Bose–Bose mixture on the checkerboard lattice at filling 1/2 + 1/4

Each site of the infinite checkerboard lattice (a square lattice with both diagonals in every second square) holds any number of bosons a and b, with n = n_a + n_b. A site has 4 square bonds and 2 diagonal bonds.
H = −Σ_square K_ij − ½ Σ_diagonal K_ij + Σ u_i, with K_ij = a_i†a_j + b_i†b_j + h.c. and u = 15n_a(n_a − 1) + 15n_b(n_b − 1) + 15n_a n_b.
Bound e, the lowest energy per site at mean density ⟨n_a⟩ = 1/2 and ⟨n_b⟩ = 1/4.

Bounds and percentage ranges are rounded outwards (lower ends down, upper ends up), and the tail's coefficients down. Gaps and other percentages come from the printed numbers.

Anderson's bound writes H as a sum of overlapping cluster Hamiltonians h, each at least its lowest level. Single bonds need no chemical potential here. Each h conserves N = Σ n, so small N can be diagonalized (levels at or near the minimum are rounded down, to certified floors). For the tail of large N, h is bounded by a sum of one-site floors, since ±K_ij ≤ n_i + n_j, and minimizing over the composition gives u ≥ (45/4)n² − 15n. Of the coefficients of n_a and n_b, the lower is used for n.
A square bond has h = −K₁₂ + 0.2(u₁ + u₂). On |a, b⟩, |ab, 0⟩ (symmetrized) it is [0, −2; −2, 3]. For N = 0…2 the lowest levels, with their (N_a, N_b), are 0, −1.0001 (1, 0), −1.0001 (1, 1). For whole n the floor is 2.25n² − 4n ≥ 3n − 5 on each end, so h ≥ 3N − 10, which is at least −1 from N = 3 on.
A diagonal bond has 1/2 times the h of a square bond.
So e ≥ 2 × (−1.0001) − 0.5001 ≥ −2.501.

For the star of bonds around a site, let h be 0.51u − 0.88n_a − 0.61n_b at the centre, plus the mean of 0.39u − 0.66n_a − 0.45n_b − 2K over its 4 square neighbours, plus the mean of 0.1u − 0.21n_a − 0.16n_b − 0.5K over its 2 diagonal neighbours. For N = 0…9 the lowest levels, with their (N_a, N_b), are 0, −1.64 (1, 0), −2.219 (2, 0), −2.63 (2, 1), −2.875 (3, 1), −2.9932 (4, 1), −2.9934 (4, 2), −2.765 (5, 2), −2.198 (5, 3), −1.486 (5, 4), and none is below −0.502 from there to N = 13. For whole n the floor is 5.7375n² − 11.03n ≥ 1.7n − 6.9925 on the centre, 1.0968n² − 2.1275n ≥ 1.7n − 3.2678 on each of 4 tips and 0.5625n² − 1.105n ≥ 1.7n − 3.36 on each of 2 tips, so h ≥ 1.7N − 26.7837, which is at least −2.9837 from N = 14 on. The stars add up to H with u replaced by u − 1.75n_a − 1.22n_b, so e ≥ 1.18 − 2.9934 ≥ −1.814.

Trial states bound e from above. The best Gutzwiller product of one-site states that was found has probabilities P(0), P(1), … ≈ 0.285, 0.681, 0.034, <0.001, … with |⟨a⟩| = 0.52 and |⟨b⟩| = 0.39. From its unrounded amplitudes, on-site energy 0.6599 and hopping −2.1168 give e ≤ −1.456. Products of clusters of 2 sites, holding 1/4 of the square bonds, give −1.480. Those of 3 sites, holding 1/3 of the square bonds and 1/3 of the diagonal bonds, give −1.495.

In the table, a cluster's bonds first have equal weights within a class, each with its share of its ends. Then each u, n_a, n_b and bond gets its own weight. The chemical potential is optimized for every entry. Sectors up to the listed N (lower for a row's smaller clusters) are certified one by one, on symmetric states, which hold the lowest level by Perron–Frobenius. A 4-clique is four mutually bonded sites. An asterisk means that the tail's floor is reached, so a higher N could do better. Gaps from the reweighted bounds to −1.495 are relative to T = 2.15, the size of the hopping energy in the cluster product.
clusters | sites | N ≤ | states in the largest sector | e ≥ (equal) | e ≥ (reweighted) | gap | seconds
bonds | 2, 2 | 18 | 50 | −2.501 | −2.501 | 47% | 1
pairs of adjacent bonds of one class | 3, 3 | 6 | 52 | −2.193 | −2.191 | 32% | 0.5
triangles | 3 | 6 | 52 | −2.158 | −2.158 | 31% | 0.3
4-rings + diagonal bonds | 4, 2 | 7 | 101 | −2.210 | −2.210 | 33% | 0.4
4-cliques | 4 | 7 | 101 | −2.101 | −2.101 | 28% | 0.2
stars | 7 | 13 | 59370 | −1.815 | −1.814* | 15% | 220

For the stars, leaving the weights of n or of u unoptimized gives −1.814 or −1.814. With all weights free, also making equivalent sites agree on every P(n) up to n = 4 gives −1.812. Thus −1.812 ≤ e ≤ −1.495, and the Gutzwiller bound is too high by 1.8% to 17% of T.

With the hopping scaled by s, using reweighted 4-cliques:
s | e ≥ | Gutzwiller e ≤
1/4 | −0.372 | −0.258
1/2 | −0.858 | −0.575
3/4 | −1.441 | −0.971
5/4 | −2.819 | −2.024
3/2 | −3.578 | −2.659
2 | −5.185 | −4.066
As e is concave in s, the true hopping energy at s = 1 is at least (−5.185 + 1.495)/1 = −3.69 and at most (−1.495 + 0.372)/0.75 < −1.497.